Positive kernels for the spin-1 chain with Ising couplings 1/r², a transverse field and short-range Ising bonds

Each site n ∈ ℤ has a spin Sₙ of length 1 (ħ = 1), and

H = Σₙ Σᵣ J(r) SˣₙSˣₙ₊ᵣ + Σₙ [−0.5 Sᶻₙ − 1.5 SˣₙSˣₙ₊₁],

with J(r) = 1/r² for every r ≥ 1. Bound the ground-state energy per site, e, with no cut-off on the range.

Bounds are rounded outwards (lower ones down, upper ones up), and each term of a lower bound is rounded down. Gaps and percentages come from the printed numbers.

For a block of ℓ adjacent spins with total spin T, let Q(ℓ) = (Tˣ)² ≥ 0. Summed over positions, it holds each pair at distance r < ℓ with weight 2(ℓ − r), and each (Sˣₙ)² with weight ℓ. Since J = 1, 1/4, 1/9, 1/16, 1/25, 1/36, … is convex, the numbers a(ℓ) = [J(ℓ − 1) − 2J(ℓ) + J(ℓ + 1)]/2 are positive: a(4) = 47/3600, a(5) = 37/7200, a(6) ≈ 0.00243, a(7) ≈ 0.00129, …. Per site, the sum of a(ℓ)Q(ℓ) over ℓ ≥ 4 is ½G(0) (Sˣₙ)² + Σᵣ G(r) SˣₙSˣₙ₊ᵣ, where G equals J for r ≥ 3 and continues inwards along a straight line, G(2) = 23/144, G(1) = 5/24 and G(0) = 37/144. G is called a positive kernel because this operator is nonnegative.

Taking that operator out of H leaves J − G = 19/24 at r = 1 and 13/144 at r = 2, the short-range terms, and the self-energy −(37/288) (Sˣₙ)². This is the sum of the translates of

K = −(17/48) (Sˣ₁Sˣ₂ + Sˣ₂Sˣ₃) + (13/144) Sˣ₁Sˣ₃ − (1/6) (Sᶻ₁ + Sᶻ₂ + Sᶻ₃) − (37/864) [(Sˣ₁)² + (Sˣ₂)² + (Sˣ₃)²],

and so at least K's lowest level per site. The sectors of K begin at −0.85552 for even parity of the number of steps down from all spins up and −0.850 for odd. So e ≥ −0.8556.

A matrix-product state of bond dimension 24, with blocks of over 49 spins bounded piecewise by Cauchy–Schwarz, gives e ≤ −0.602. It has ⟨Q(4)⟩ = 3.94, ⟨Q(5)⟩ = 3.67, ⟨Q(6)⟩ = 3.05, ⟨Q(7)⟩ = 2.71 and ⟨Q(12)⟩ = 5.75. Its Σ a(ℓ)⟨Q(ℓ)⟩ over 4 ≤ ℓ ≤ 49 is 0.092, which is 36% of the gap from −0.602 down to −0.8556.

Using only blocks with ℓ ≥ 6 gives G(0), …, G(4) ≈ 0.1011, 0.0889, 0.0767, 0.0644, 0.0522, so J − G ≈ 0.9111, 0.1733, 0.0467, 0.0103. Sharing each remaining term unevenly among its copies on five spins gives

K = −0.1 Sˣ₁Sˣ₂ − 0.19445 Sˣ₂Sˣ₃ − 0.19445 Sˣ₃Sˣ₄ − 0.1 Sˣ₄Sˣ₅ + 0.06 Sˣ₁Sˣ₃ + 0.0533 Sˣ₂Sˣ₄ + 0.06 Sˣ₃Sˣ₅ + 0.02335 Sˣ₁Sˣ₄ + 0.02335 Sˣ₂Sˣ₅ + 0.0103 Sˣ₁Sˣ₅ − 0.04 Sᶻ₁ − 0.14 Sᶻ₂ − 0.14 Sᶻ₃ − 0.14 Sᶻ₄ − 0.04 Sᶻ₅ − 0.02 (Sˣ₂)² − 0.0106 (Sˣ₃)² − 0.02 (Sˣ₄)².

The sectors of K begin at −0.64602 for even parity and −0.637 for odd. So e ≥ −0.6461 − 0.0003 (rounding of the couplings) = −0.6464.

Below, couplings that fit in a cluster are bounded by minimizing over density matrices with equal left and right marginals. The longer ones are each set to their least value, −J(r), or absorbed in a kernel that equals J at those distances. It is the straight line, or an optimized one that may hold any squares of weighted sums of 25 adjacent spins. A gap is the distance to −0.602 as a fraction of |e| ≈ 0.602.

spins | ΣJ beyond the cluster | bond by bond | gap | straight line | gap | optimized | gap | its time
3 | 0.39 | −0.991 | 65% | −0.842 | 40% | −0.664 | 10% | 0.09 s
4 | 0.28 | −0.902 | 50% | −0.673 | 12% | −0.645 | 7.1% | 0.1 s
5 | 0.22 | −0.851 | 41% | −0.640 | 6.3% | −0.629 | 4.5% | 2 s

Altogether −0.629 ≤ e ≤ −0.602. The lower bound comes from the table's optimized entry for five spins, by a separate certificate that is not printed. On five spins the optimized kernel leaves a gap of 0.027, 9.2 times smaller than the 0.249 from bounding far bonds one by one. The kernels there, and the uncertified means of SˣₙSˣₙ₊ᵣ, are:

r | J | straight-line G | optimized G | mean with the optimized G | in the trial state
0 | – | 0.101 | 0.073 | – | –
1 | 1.0 | 0.089 | 0.058 | 0.328 | 0.334
2 | 0.25 | 0.077 | 0.056 | −0.062 | −0.070
3 | 0.11 | 0.064 | 0.051 | −0.357 | −0.367
4 | 0.063 | 0.052 | 0.040 | −0.422 | −0.402